Exactly solvable pieces for the spin-1/2 Heisenberg model on the triangular kagome lattice, J = (1, −1/4)

Spins 1/2 sit on the infinite triangular kagome lattice (a kagome lattice with a small triangle set into each triangle). Its 2D cell has nine sites (A1 to A3, B1 to B6), and B5(0,−1) is B5 shifted by (0,−1) cells. Each cell's 18 bonds form two symmetry classes:
class 1, J₁ = 1: A1–B1, A1–B3, A1–B5(0,−1), A1–B6(0,−1), A2–B1, A2–B2, A2–B4, A2–B5, A3–B2, A3–B3, A3–B4(−1,0), A3–B6(−1,0) (making a connected net)
class 2, J₂ = −1/4: B1–B2, B1–B3, B2–B3, B4–B5, B4–B6, B5–B6 (making triangles)
H = Σ J Sᵢ·Sⱼ counts each bond once, with ħ = 1. Bound the ground-state energy per site, e.

Decimal bounds are rounded outwards (lower ones down, upper ones up). Gaps and percentages come from the printed numbers.

Let cₖ be the mean of ⟨S·S⟩ over class k. The classes have 4/3 and 2/3 bonds per site, so e = (4/3)c₁ − (1/6)c₂. An operator inequality on a small piece, averaged over its symmetry copies, constrains c₁ and c₂ in any state. Minimizing e under such constraints gives a lower bound. A piece's sites are numbered as listed, and a sum of spins shares its letter with its quantum number.

Single bonds allow −3/4 ≤ c₁, c₂ ≤ 1/4, so e ≥ −25/24, with the optimum c = (−3/4, 1/4).

Stars.
(a) On the four-arm star {A1, B1, B3, B5(0,−1), B6(0,−1)}, K = S₂+S₃+S₄+S₅ and T = S₁+K give S₁·K = (1/2)T(T+1) − (1/2)K(K+1) − 3/8, with minimum −3/2 at (K, T) = (2, 3/2) (next −1 at (1, 1/2), then 0 at (0, 1/2)). Its four bonds of class 1 give 4c₁ ≥ −3/2, which the last optimum's −3 violates.
By c₂ ≤ 1/4 and (a), e = (1/6)(−c₂) + (1/3)(4c₁) ≥ −1/24 − 1/2 = −13/24, now at c = (−3/8, 1/4).

Simplices.
(b) On the triangle {A2, B1, B2}, T = S₁+S₂+S₃ gives S₁·S₂ + S₁·S₃ + S₂·S₃ = (1/2)T(T+1) − 9/8, with minimum −3/4 at T = 1/2 (next 3/4 at 3/2). Its bonds 1–2, 1–3 (class 1) and 2–3 (class 2) give 2c₁ + c₂ ≥ −3/4, which the last optimum's −1/2 satisfies.
They gain nothing, as c = (−3/8, 1/4) still satisfies both inequalities kept for these pieces. The other is 3c₂ ≥ −3/4, from equal weights on the triangle {B1, B2, B3}.

Complete multipartite pieces gain nothing, as c = (−3/8, 1/4) still satisfies the one inequality kept for these pieces: 2c₁ + 2c₂ ≥ −2, from equal weights on the square {A1, B2, B1, B3} (opposite corners first).

Pieces with weighted inner bonds.
(c) On the bow tie {A1, B1, B3, B5(0,−1), B6(0,−1)}, K = S₂+S₃, L = S₄+S₅, M = K+L and T = S₁+M give 2S₁·M + S₄·S₅ + S₂·S₃ = T(T+1) − M(M+1) + (1/2)L(L+1) + (1/2)K(K+1) − 9/4, with minimum −5/2 at (K, L, M, T) = (0, 1, 1, 1/2) and (1, 1, 2, 3/2) (next −3/2 at (0, 0, 0, 1/2) and (1, 1, 1, 1/2)), up to swapping like groups of sites. Its bonds 1–2, 1–3, 1–4, 1–5 (class 1) and 2–3, 4–5 (class 2), counted with their weights, give 8c₁ + 2c₂ ≥ −5/2, which the last optimum's −5/2 just meets.
They gain nothing, as c = (−3/8, 1/4) still satisfies all 20 inequalities kept for these pieces. The others aren't listed here.

Trial states give upper bounds.
Put B1, B2, B3, B4, B5 and B6 down and A1, A2 and A3 up in every cell. Then 12 of 12 and 0 of 6 bonds are antiparallel, so c = (−1/4, 1/4) and e ≤ −3/8 = −0.375.
On each antiparallel bond, with i up and j down, now apply exp(−2iθ SˣᵢSʸⱼ), and write s = sin θ, u = cos θ. These gates commute, and a partner of spin S shortens a site's mean spin by u^(2S). Summing 2S over a site's partners gives m = 4 (A1, A2, A3) and 2 (B1, B2, B3, B4, B5, B6). With g = uᵐ⁻¹, a gated bond's ⟨S·S⟩ is multiplied by gᵢgⱼ + s(gᵢ + gⱼ), and any other's by u^(2S) for each partner that its ends don't share:
  c₁ = −(1/4)u⁴ − (1/4)su − (1/4)su³
  c₂ = (1/4)u²
At s = 0.35, c ≈ (−0.3464, 0.2194) and e ≤ −0.4984.

Each row keeps the pieces above it, except in the last column. Gaps run from the exact fractions above to the −0.4984 of the gated state, relative to its magnitude.
pieces added | inequalities kept for these pieces (the strongest for each left side) | e ≥ | gap | e ≥ from these and single bonds
single bonds | 4 | −1.0417 | 109% | −1.0417
stars | 5 | −0.5417 | 8.7% | −0.5417
simplices | 2 | −0.5417 | 8.7% | −0.7084
complete multipartite pieces | 1 | −0.5417 | 8.7% | −1.0417
pieces with weighted inner bonds | 20 | −0.5417 | 8.7% | −0.5417
The last column also rests on:
  for simplices, e = (5/6)(−c₂) + (2/3)(2c₁ + c₂) ≥ −5/24 − 1/2 = −17/24
  for pieces with weighted inner bonds, e = (1/2)(−c₂) + (1/6)(8c₁ + 2c₂) ≥ −1/8 − 5/12 = −13/24
Of the inequalities kept in all rows together, 23 aren't printed above, as no bound in the table needs them.

So −0.5417 ≤ e ≤ −0.4984. The gated state leaves slack 0.0306 in c₂ ≤ 1/4 and 0.1144 in (a). Multiplied by 1/6 and 1/3, that is 12% and 88% of the gap of 0.0433. With e ≤ −0.4984, single bonds and the lettered inequalities force −0.375 ≤ c₁ ≤ −0.342; c₂ ≥ 0.163. Separable pairs have c₁ ≥ −1/4, so there are entangled bonds in class 1.